A two-electron GaAs quantum dot in a magnetic field

Two electrons move in a continuous plane with ħω₀ = 3 meV of parabolic confinement and a perpendicular field of 0.4 T. GaAs is modelled by one band with m* = 0.067, dielectric constant 12.4 and |g*| = 0.44, taking 1 hartree = 27211.4 meV and μ_B = 0.057884 meV/T as exact. Is the ground state a singlet or a triplet?

Bounds on ε, on energies and on the fields at which levels change order are rounded outwards (lower ones down, upper ones up). Percentages come from the printed bounds.

In meV, ½ħω_c = 0.057884 × 0.4/0.067 = 0.345576, ħω = √(3² + 0.345576²) = 3.01984, and the effective hartree is 27211.4 × 0.067/12.4² = 11.8572. So the relative motion is p² + r²/4 + λ/r with λ = √(11.8572/3.01984) = 1.98152. If λ/r raises its lowest level of angular momentum m by ε, the energy is 3.01984(2 + m + ε) − 0.345576m, less 0.44 × 0.057884 × 0.4 = 0.010188 for the triplets of odd m. Only m ≥ 0 can win.

In the free state, Bazley gives ε ≥ min(λ/⟨r⟩, 2), and first order ε ≤ λ⟨r⟩/(2m + 1). The tangent 1/r ≥ 3/2a − r²/2a³ leaves an oscillator.
m | ⟨r⟩ | Bazley | a | tangent | first order
0 | √(π/2) | 1.581 | 1.8 | 1.6513 + 1(√0.3205 − 1), so 1.217 | 2.484
1 | (3/2)√(π/2) | 1.054 | 2.2 | 1.3510 + 2(√0.6278 − 1), so 0.935 | 1.242
2 | (15/8)√(π/2) | 0.843 | 2.6 | 1.1432 + 3(√0.7745 − 1), so 0.783 | 0.932

Now let f be that state times n powers of r. Rayleigh–Ritz gives upper bounds, and the inner projection λ/r ≥ λ|g⟩⟨g|r|g⟩⁻¹⟨g|, on the functions g = (free Hamiltonian − energy)f, gives lower ones.
m | at λ = 0 | simple bounds | n = 8
0 | 6.040 | [10.814, 13.541] | [11.19942, 11.19943]
1 | 8.704 | [11.886, 12.455] | [12.12242, 12.12243]
2 | 11.388 | [13.933, 14.203] | [14.07857, 14.07858]
The tangent at a = 3 puts m = 3 above 16.122 even with the Zeeman term, and rises by about 2.4 for each further m. So the ground state is the m = 0 singlet, with the m = 1 triplet 0.92299 to 0.92301 meV higher. Of the listed m, the simple bounds would leave m = 0 and 1 open.

The first five m have these energies at other fields, where a higher m may lie lower.
B (T) | ħω | λ | m = 0 | m = 1 | m = 2 | m = 3 | m = 4
0 | √(9 + 0²) = 3.000 | 1.988 | [11.138, 11.139] | [12.406, 12.407] | [14.681, 14.682] | [17.273, 17.274] | [20.006, 20.007]
0.1 | √(9 + 0.08639²) = 3.001 | 1.988 | [11.142, 11.143] | [12.322, 12.323] | [14.513, 14.514] | [17.018, 17.019] | [19.668, 19.669]
0.2 | √(9 + 0.1728²) = 3.005 | 1.986 | [11.153, 11.154] | [12.246, 12.247] | [14.357, 14.358] | [16.776, 16.777] | [19.346, 19.347]
0.6 | √(9 + 0.51836²) = 3.0445 | 1.973 | [11.274, 11.275] | [12.033, 12.034] | [13.842, 13.843] | [15.942, 15.943] | [18.214, 18.215]
0.8 | √(9 + 0.69115²) = 3.0786 | 1.963 | [11.379, 11.380] | [11.978, 11.979] | [13.649, 13.650] | [15.603, 15.604] | [17.739, 17.740]
1.2 | √(9 + 1.037²) = 3.174 | 1.933 | [11.670, 11.671] | [11.966, 11.967] | [13.383, 13.384] | [15.069, 15.070] | [16.962, 16.963]

These selected pairs of levels provably change order:
m | n | between (T) | width/upper end | time
0 and 1 | 2 | 1.56 and 1.67 | 6.6% | 0.25 s
0 and 1 | 3 | 1.61739 and 1.61807 | 0.042% | 0.26 s
0 and 1 | 4 | 1.61754 and 1.61757 | 0.0019% | 0.24 s
0 and 1 | 6 | 1.61754 and 1.61755 | 0.00062% | 0.22 s
1 and 3 | 8 | 5.76120 and 5.76121 | 0.00017% | 0.25 s
1 and 2 | 8 | 5.23950 and 5.23951 | 0.00019% | 0.25 s